The order of the low levels of He₃⁴⁺ (line, R = 0.8 bohr)

Two electrons move in the continuum around fixed nuclei: He(1), He(2) and He(3) lie on a line in that order, with spacing R, where R = 0.8. In atomic units Ĥ = h₁ + h₂ + 1/r₁₂, with h = −∇²/2 − 2/r_He(1) − 2/r_He(2) − 2/r_He(3). Energies omit the nuclear repulsion, 2·4/0.8 + 4/1.6 = 12.5. The point group is D∞h, of whose rotations about the z axis only multiples of 45° are used to sort the states. Levels are numbered 1¹Σg⁺, 2¹Σg⁺, … in each sector. How much of their order can be proved?

Bounds are rounded outwards (lower ones down, upper ones up). Gaps come from the printed numbers.

The states of h below −0.87 are counted by the eigenvalues above 1 of its Birman–Schwinger kernel. Expanding that in 1950 Sturmians, with a bound on the rest, shows that eigenvalue number 31 is at most 0.955, so there are only 30: 6×σg + 4×σu + 4×πu + 2×πg + 2×δg + δu + φu. Gaussian orbitals |i⟩ approximate those, and 3×σg + πg + δg + 2×πu + 2×σu more allow for correlation. Bounds on their residuals prove h ≥ Σ eᵢ|i⟩⟨i| − 0.87(1 − P), where P projects on all 43. These are the main ones used below, with their radius about the centre of charge, their mean inverse distance from each kind of centre (which shows where they sit) and their e:

orbital | √⟨r²⟩ | ⟨1/r_He(1)⟩ | ⟨1/r_He(2)⟩ | e
1σg | 0.705 | 1.37 | 2.22 | −6.947
1σu | 1.02 | 1.59 | 1.19 | −5.021
1πu | 1.29 | 0.82 | 1.00 | −3.215
2σg | 1.39 | 1.08 | 1.35 | −3.137
3σg | 1.8 | 0.78 | 0.71 | −2.393
1πg | 1.9 | 0.66 | 0.65 | −2.028
2σu | 2.3 | 0.61 | 0.56 | −1.994
1δg | 2.2 | 0.52 | 0.56 | −1.763
2πu | 2.8 | 0.45 | 0.52 | −1.608
4σg | 3.0 | 0.47 | 0.57 | −1.521

Without repulsion a configuration has its bare energy, the sum of its e. A state with an electron outside P is only known to lie above −6.947 − 0.87 = −7.817, a ceiling on every bound from these orbitals. Bazley's projection restores part of the repulsion: by Cauchy–Schwarz, 1/r₁₂ is at least the operator that is (Q r₁₂ Q)⁻¹ on a set Q of configurations and 0 elsewhere, so that replacement lowers every level. Here Q holds all 1849 products, and the true Ĥ in the same space gives upper bounds (34 s). Each gap is relative to the level's distance below the one-electron ion at −6.946.

level | leading configuration (uncertified) | its bare energy | lower | upper | gap
1¹Σg⁺ | (1σg)² 97% | −6.947 − 6.947 = −13.894 | −12.596 | −12.527 | 1.2%
1³Σu⁺ | 1σg 1σu over 99% | −6.947 − 5.021 = −11.968 | −11.148 | −11.137 | 0.26%
1¹Σu⁺ | 1σg 1σu 97% | −6.947 − 5.021 = −11.968 | −10.705 | −10.629 | 2.1%
1³Πu | 1σg 1πu 98% | −6.947 − 3.215 = −10.162 | −9.393 | −9.380 | 0.53%
1³Σg⁺ | 1σg 2σg 96% | −6.947 − 3.137 = −10.084 | −9.323 | −9.309 | 0.59%
1¹Πu | 1σg 1πu 95% | −6.947 − 3.215 = −10.162 | −9.269 | −9.234 | 1.5%
2¹Σg⁺ | 1σg 2σg 52% | −6.947 − 3.137 = −10.084 | −9.258 | −9.205 | 2.3%
3¹Σg⁺ | (1σu)² 34% | −5.021 − 5.021 = −10.042 | −8.954 | −8.912 | 2.1%
2³Σg⁺ | 1σg 3σg 95% | −6.947 − 2.393 = −9.340 | −8.711 | −8.696 | 0.86%
4¹Σg⁺ | 1σg 3σg 64% | −6.947 − 2.393 = −9.340 | −8.607 | −8.553 | 3.4%
2³Σu⁺ | 1σg 2σu 97% | −6.947 − 1.994 = −8.941 | −8.458 | −8.447 | 0.73%
2¹Σu⁺ | 1σg 2σu 94% | −6.947 − 1.994 = −8.941 | −8.424 | −8.398 | 1.8%
1³Πg | 1σg 1πg 96% | −6.947 − 2.028 = −8.975 | −8.401 | −8.386 | 1.0%
1¹Πg | 1σg 1πg 94% | −6.947 − 2.028 = −8.975 | −8.397 | −8.379 | 1.3%
1³Δg | 1σg 1δg 95% | −6.947 − 1.763 = −8.710 | −8.212 | −8.197 | 1.2%
1¹Δg | 1σg 1δg 95% | −6.947 − 1.763 = −8.710 | −8.209 | −8.192 | 1.4%
2³Πu | 1σg 2πu 93% | −6.947 − 1.608 = −8.555 | −8.129 | −8.117 | 1.0%
2¹Πu | 1σg 2πu 88% | −6.947 − 1.608 = −8.555 | −8.099 | −8.077 | 1.9%
3³Σg⁺ | 1σg 4σg 92% | −6.947 − 1.521 = −8.468 | −8.066 | −8.053 | 1.2%
5¹Σg⁺ | 1σg 4σg 79% | −6.947 − 1.521 = −8.468 | −8.023 | −7.990 | 3.2%

The same calculation puts every other level at −7.871 or above, so exactly 7·1 + 4·2 + 5·3 + 4·6 = 54 states lie lower, counting each level's spin and spatial degeneracy. The proved order is 1¹Σg⁺ < 1³Σu⁺ < 1¹Σu⁺ < 1³Πu < 1³Σg⁺ < {1¹Πu, 2¹Σg⁺} < 3¹Σg⁺ < 2³Σg⁺ < 4¹Σg⁺ < 2³Σu⁺ < {2¹Σu⁺, 1³Πg, 1¹Πg} < {1³Δg, 1¹Δg} < 2³Πu < 2¹Πu < 3³Σg⁺ < 5¹Σg⁺, with chains of overlapping enclosures in braces. Within braces, 2¹Σu⁺ lies below 1¹Πg. Repulsion puts 1³Σg⁺ below 1¹Πu, although 1σg 2σg starts 0.078 above 1σg 1πu.

Separate Temple–Lehmann bounds with correlated Gaussians narrow 1¹Σg⁺ to [−12.53245113, −12.53244715], 1³Σu⁺ to [−11.13767214, −11.13766760], 1¹Σu⁺ to [−10.63530049, −10.63529227], 2¹Σg⁺ to [−9.21164, −9.21092], 3¹Σg⁺ to [−8.91959, −8.91877] and 4¹Σg⁺ to [−8.5671, −8.5645]. That sharpens the order to 1¹Σg⁺ < 1³Σu⁺ < 1¹Σu⁺ < 1³Πu < 1³Σg⁺ < 1¹Πu < 2¹Σg⁺ < 3¹Σg⁺ < 2³Σg⁺ < 4¹Σg⁺ < 2³Σu⁺ < {2¹Σu⁺, 1³Πg, 1¹Πg} < {1³Δg, 1¹Δg} < 2³Πu < 2¹Πu < 3³Σg⁺ < 5¹Σg⁺. Within braces, 2¹Σu⁺ lies below 1¹Πg.

Where one configuration makes up at least half of both a triplet and a singlet of the same symmetry, the best of these enclosures test Hund's rule. The means are those of the pure configuration in each spin:

configuration | levels | ⟨r₁₂⟩ | ⟨1/r₁₂⟩ | singlet − triplet | lower level
1σg 1σu | 1³Σu⁺, 1¹Σu⁺ | 1.35, 0.918 | 0.852, 1.43 | [0.50236711, 0.50237987] | triplet
1σg 1πu | 1³Πu, 1¹Πu | 1.44, 1.27 | 0.812, 1.02 | [0.111, 0.159] | triplet
1σg 2σg | 1³Σg⁺, 2¹Σg⁺ | 1.45, 1.37 | 0.815, 1.15 | [0.09736, 0.11208] | triplet
1σg 3σg | 2³Σg⁺, 4¹Σg⁺ | 1.78, 1.76 | 0.661, 0.730 | [0.1289, 0.1465] | triplet
1σg 2σu | 2³Σu⁺, 2¹Σu⁺ | 2.30, 2.29 | 0.516, 0.579 | [0.023, 0.060] | triplet
1σg 1πg | 1³Πg, 1¹Πg | 1.88, 1.87 | 0.626, 0.663 | [−0.011, 0.022] | undecided
1σg 1δg | 1³Δg, 1¹Δg | 2.13, 2.13 | 0.545, 0.558 | [−0.012, 0.020] | undecided
1σg 2πu | 2³Πu, 2¹Πu | 2.70, 2.67 | 0.459, 0.511 | [0.018, 0.052] | triplet
1σg 4σg | 3³Σg⁺, 5¹Σg⁺ | 2.88, 2.87 | 0.435, 0.500 | [0.030, 0.076] | triplet